A donor with three different masses

The masses along x, y and z are 1, 5/3 and 4. In effective atomic units H = ½p_x² + 0.3p_y² + 0.125p_z² − 1/r. Enclose E, the lowest level with odd parity under x → −x, even parity under y → −y and odd parity under z → −z, in the 3D continuum.

Bounds are rounded outwards (lower ones down, upper ones up), and each ε up to which W ≥ 0 is proved is rounded down. Gaps and percentages come from the printed numbers.

Lowering every inverse mass to 0.25 leaves a Coulomb level with n = 3, so E ≥ −1/(2·0.25·3²) ≥ −0.22223. The kinetic energy contains 0.125(p_x² + p_y² + p_z²), 0.175(p_x² + p_y²) and 0.2p_x². Each can take part of the charge, as a Coulomb problem in 3, 2 and 1 dimensions with n ≥ 3, 3/2 and 1. Shares in the ratio 2.25 : 0.7875 : 0.4 give E ≥ −1/6.875 ≥ −0.14546. From above, the trial function r² e^(−λr) with nℓ, abs(m) = 3d, 1 has ⟨H⟩ = (87/280)λ² − (1/3)λ, and λ = 0.54 gives E ≤ −0.08939.

To prove E ≥ ε, show that H − ε has no negative eigenvalue. For a share t of the kinetic energy, write H − ε = [t(p² + λ²)/2 − 1/r] + W. The bracket is diagonal in the Sturmians, which are Coulomb functions with the common exponent λ and ⟨1/r⟩ = 1. Its entries are tλn − 1, with n = radial nodes + ℓ + 1, so only the first few are negative. W is a sum of squares ‖Xψ‖². Projecting each Xψ on a few Sturmians can only lower it, and leaves a finite matrix (Bazley–Fox).

Take t = 0.25, λ = 0.94 and ε = −0.11046, so that W = 0.375p_x² + 0.175p_y² + 0.00001. Drop the last term, which is positive. Let c₁ to c₈ be ψ's coefficients on (nℓ, abs(m)) = (3d, 1), (4d, 1), (5d, 1), (5g, 3), (5g, 1), (6d, 1), (6g, 3), (6g, 1). The bracket is nonnegative on all others, and on these it gives
  −0.295c₁² − 0.06c₂² + 0.175c₃² + 0.175c₄² + 0.175c₅² + 0.41c₆² + 0.41c₇² + 0.41c₈².
Projected on n ≤ 5, the term in p_x² adds
  0.4465(c₁ + (17√6/114)c₂ − 0.1149c₃ − (25√2/76)c₄ + 0.5275c₅ − (2√14/133)c₆ − (5√5/76)c₇ + 0.1668c₈)²
  + 0.4731(c₂ + (9√14/119)c₃ + (√3/102)c₄ − (√21/238)c₅ − (4√21/119)c₆ − (5√30/68)c₇ + 0.4567c₈)²
  + 0.3199(c₃ + (√42/108)c₄ − (√6/36)c₅ + (√6/4)c₆ + (√105/54)c₇ − (√15/18)c₈)²
  + 0.1958(c₄ + (√10/10)c₇)²
  + 0.1958(c₅ + (√10/10)c₈)²
  + 0.1763(c₆)²
  + 0.1763(c₇)²
  + 0.1763(c₈)².
The term in p_y² adds
  0.06854(c₁ + (2√6/15)c₂ − (√21/21)c₃ + √2 c₄ + (√14/7)c₅ − (√14/35)c₆ + (√5/5)c₇ + (√35/35)c₈)²
  + 0.06580(c₂ − (√21/14)c₆ + (√30/4)c₇ + (√210/28)c₈)².
The sum has the diagonal 0.220, 0.546, 0.542, 0.606, 0.516, 0.727, 0.841, 0.751. Eliminating c₈ down to c₁ gives the pivots 0.751, 0.836, 0.714, 0.500, 0.578, 0.491, 0.380, 0.017. With no negative pivots, E ≥ −0.11046.

Now every square is projected on n ≤ N + 1 and ℓ ≤ max ℓ + 1. The upper bound is Rayleigh–Ritz's on n ≤ N, with its own λ, and both are checked in interval arithmetic.
N | max ℓ | functions | λ | t | lower | upper | gap/binding | seconds, given λ
3 | 2 | 1 | 0.95 | 0.24 | −0.112 | −0.089 | 0.23 | 0.02
4 | 3 | 2 | 0.8 | 0.24 | −0.1079 | −0.089 | 0.19 | 0.03
5 | 4 | 5 | 0.9 | 0.248 | −0.10086 | −0.0983 | 0.026 | 0.03
7 | 6 | 14 | 0.9 | 0.24 | −0.10000 | −0.09969 | 0.0031 | 0.03
9 | 8 | 30 | 1 | 0.199 | −0.099899 | −0.099861 | 3.8e-4 | 0.04
12 | 11 | 70 | 1 | 0.19 | −0.0998862 | −0.0998812 | 5.0e-5 | 0.04
16 | 12 | 154 | 1.2 | 0.13 | −0.09988409 | −0.09988376 | 3.3e-6 | 0.07
22 | 14 | 336 | 1.5 | 0.088 | −0.099883955 | −0.099883933 | 2.2e-7 | 0.2
The binding energy obeys 0.099883933 ≤ −E ≤ 0.099883955, and relative gaps use its lower end. The earlier lower bounds fall short of the best upper one by 122% (heaviest mass), 46% (split charge) and 11% (the worked projection).

At N = 12 and ε = −0.0998862, W = 0.405p_x² + 0.205p_y² + 0.03p_z² + 0.0048862. Without the term in p_x², the bound is −0.22; without p_y², the bound is −0.115; without p_z², the bound is −0.1085.

Keeping only the lowest angular momenta, at N = 12 and the same λ, with t searched afresh:
max ℓ | its weight in ψ at N = 22 (uncertified) | lower | upper
2 | 0.8826 | −0.1088 | −0.089
4 | 0.1072 | −0.10084 | −0.0984
6 | 0.0094 | −0.099966 | −0.09972
8 | 7.5e-4 | −0.0998921 | −0.099868

At N = 12 and λ = 1, a small t leaves more Sturmians with tλn < 1, and a large t makes W ≥ 0 fail sooner:
t | 1/(tλ) | W ≥ 0 is proved up to ε = | lower
0.02 | 50.0 | −0.01000 | none found
0.05 | 20.0 | −0.02500 | none found
0.1 | 10.0 | −0.05000 | −0.0998874
0.19 | 5.26 | −0.09500 | −0.0998862
0.22 | 4.55 | −0.11000 | −0.1101

The best Ritz function's moments (uncertified), with the first trial's in brackets, are ⟨1/r⟩ ≈ 0.200 (0.180), ⟨x²⟩ ≈ 24.3 (20.6), ⟨y²⟩ ≈ 5.81 (6.86), ⟨z²⟩ ≈ 10.0 (20.6), ⟨p_x²⟩ ≈ 0.108 (0.125), ⟨p_y²⟩ ≈ 0.0493 (0.0417) and ⟨p_z²⟩ ≈ 0.250 (0.125).

Other levels, bounded the same way:
sector | level | lower | upper | level − E ≥ | ≤
even in x, even in y, even in z | 1 | −0.899439 | −0.899342 | −0.799556 | −0.799458
even in x, even in y, odd in z | 1 | −0.299222 | −0.299217 | −0.199339 | −0.199333
even in x, odd in y, even in z | 1 | −0.216464 | −0.216462 | −0.116581 | −0.116578

Varying the mass along z:
mass along z | binding at least | at most
1.2 | 0.064260 | 0.064262
2.8 | 0.088859 | 0.088868
4 | 0.099883 | 0.099884
5.6 | 0.110423 | 0.110427